Forces and potentials from energy bounds for ¹Σ⁺ and ³Σ⁺ in BBe⁷⁺ at R = 1.5 bohr

Two electrons move in the continuum around fixed nuclei: B and Be are a distance R apart, where R = 1.5. In atomic units Ĥ = h₁ + h₂ + 1/r₁₂, with h = −∇²/2 − 5/r_B − 4/r_Be. Energies omit the nuclear repulsion, 20/1.5 ≈ 13.333. The point group is C∞v, of whose rotations about the z axis only multiples of 45° are used to sort the states. In each of the sectors ¹Σ⁺ (totally symmetric) and ³Σ⁺, the levels are E₀ ≤ E₁ ≤ …, with each multiplet counted once. What does an enclosure of E₀ prove about the exact state?

Bounds are rounded outwards (lower ones and ρ down, upper ones up), and the factor 2λ + 2c − s is rounded up. Relative widths come from the printed numbers.

Certified lower bounds on the levels of h include −15.205 (1σ), −11.377 (2σ), −6.312 (3σ) and −5.064 (4σ). Their sums bound the levels of Ĥ, as the repulsion is positive. Bazley's projection, 1/r₁₂ ≥ (Q r₁₂ Q)⁻¹ with Q spanned by the pairs of 39 orbitals, restores part of it:

sector | some low configurations without repulsion | Bazley's E₀ ≥ | Bazley's E₁ ≥
¹Σ⁺ | (1σ)² −30.410, 1σ 2σ −26.582, (2σ)² −22.754 | −27.739 | −25.878
³Σ⁺ | 1σ 2σ −26.582, 1σ 3σ −21.517, 1σ 4σ −20.269 | −25.894 | −20.461

A normalized ψ of K correlated Gaussians has λ = ⟨Ĥ⟩ and r = (Ĥ − λ)ψ. Even with half its kinetic energy, h is certified to stay above −32. So with T the electrons' kinetic energy and any s > 0, Ĥ + c ≥ (T + s)/2 for c = 64 + s/2. Given ρ ≤ E₁ and μ ≥ ⟨r|(Ĥ + c)⁻¹|r⟩, the weighted Temple inequality bounds λ − E₀ by ε = μ(ρ + c)/(ρ − λ). Where Bazley's bound on E₀ is closer, ε is the distance to that. The part χ of ψ orthogonal to the exact state lies above ρ and has ⟨χ|Ĥ − E₀|χ⟩ ≤ ε, so ‖χ‖² ≤ b = ε/(ρ − λ) and ⟨χ|T|χ⟩ ≤ τ = 2ε + (2λ + 2c − s)b. By hydrogen's inequality ⟨χ|1/r|χ⟩ ≤ ‖χ‖‖∇χ‖, its 1/r₁₂ is at most √(bτ), and its Σ1/r over both electrons twice that. For an operator A ≥ 0, √⟨A⟩ obeys the triangle inequality, so the exact mean lies between the two values (√⟨ψ|A|ψ⟩ ± √⟨χ|A|χ⟩)², once the larger is divided by 1 − b. Each step is rounded outwards, with μ covering the rounding of λ, and each ± has one more unit in its last digit for the rounding of the root before it.

¹Σ⁺ has ρ = −25.878, s = 20 and c = 74. Some smaller bases give:

K | λ | μ | ε | b | τ | √(T in ψ) ± √τ | exact T
32 | −27.4119 | 0.00163 | 0.0512 | 0.0334 | 2.55 | 4.67 ± 1.61 | [9, 41]
64 | −27.41262 | 0.000110 | 0.00345 | 0.00225 | 0.172 | 4.669 ± 0.416 | [18.0, 26.0]

At K = 128 (9.6 s), λ = −27.412669 and μ = 6.72×10⁻⁶. Rounding up, ε = 0.000211, b = 0.000211/1.534669 = 0.000138, τ = 2·0.000211 + 73.18·0.000138 = 0.0106 and √(bτ) = 0.00121.

A | mean in ψ | its root ± √(bound in χ) | exact mean | relative width
T | 21.7984 | 4.669 ± 0.104 | [20.8, 22.8] | 9.2%
1/r₁₂ | 2.77222 | 1.6650 ± 0.0349 | [2.65, 2.90] | 9.0%
Σ1/r_B | 9.28756 | 3.0475 ± 0.0493 | [8.98, 9.60] | 6.7%
Σ1/r_Be | 1.38637 | 1.1774 ± 0.0493 | [1.27, 1.51] | 17%

³Σ⁺ has ρ = −20.461, s = 20 and c = 74. Some smaller bases give:

K | λ | μ | ε | b | τ | √(T in ψ) ± √τ | exact T
32 | −25.8637 | 0.00165 | 0.0164 | 0.00304 | 0.265 | 4.524 ± 0.516 | [16.0, 25.5]
64 | −25.86440 | 0.000139 | 0.00138 | 0.000256 | 0.0223 | 4.524 ± 0.151 | [19.1, 21.9]
128 | −25.8644577 | 8.48×10⁻⁶ | 0.0000841 | 1.56×10⁻⁵ | 0.00136 | 4.5235 ± 0.0370 | [20.12, 20.80]

At K = 256 (40 s), λ = −25.8644603 and μ = 1.88×10⁻⁶. Rounding up, ε = 0.0000187, b = 0.0000187/5.4034603 = 3.47×10⁻⁶, τ = 2·0.0000187 + 76.28·3.47×10⁻⁶ = 0.000303 and √(bτ) = 3.25×10⁻⁵.

A | mean in ψ | its root ± √(bound in χ) | exact mean | relative width
T | 20.46233 | 4.5235 ± 0.0176 | [20.30, 20.63] | 1.6%
1/r₁₂ | 0.686379 | 0.82848 ± 0.00572 | [0.676, 0.696] | 2.9%
Σ1/r_B | 5.682981 | 2.38390 ± 0.00808 | [5.644, 5.722] | 1.4%
Σ1/r_Be | 4.649566 | 2.15629 ± 0.00808 | [4.614, 4.685] | 1.5%

The total energy E is E₀ ∈ [λ − ε, λ] plus the centres' own [13.3333, 13.3334]. The virial theorem gives the force on a uniform stretch, −R dE/dR = E + ⟨T⟩:

state | E | E + ⟨T⟩ | dE/dR | the frame tends to
¹Σ⁺ | [−14.0796, −14.0792] | [6.7204, 8.7208] | [−5.9, −4.4] | expand
³Σ⁺ | [−12.5312, −12.5310] | [7.7688, 8.0990] | [−5.40, −5.17] | expand

The exact means are ordered as follows.
T: ³Σ⁺ < ¹Σ⁺
1/r₁₂: ³Σ⁺ < ¹Σ⁺
Σ1/r_B: ³Σ⁺ < ¹Σ⁺
Σ1/r_Be: ¹Σ⁺ < ³Σ⁺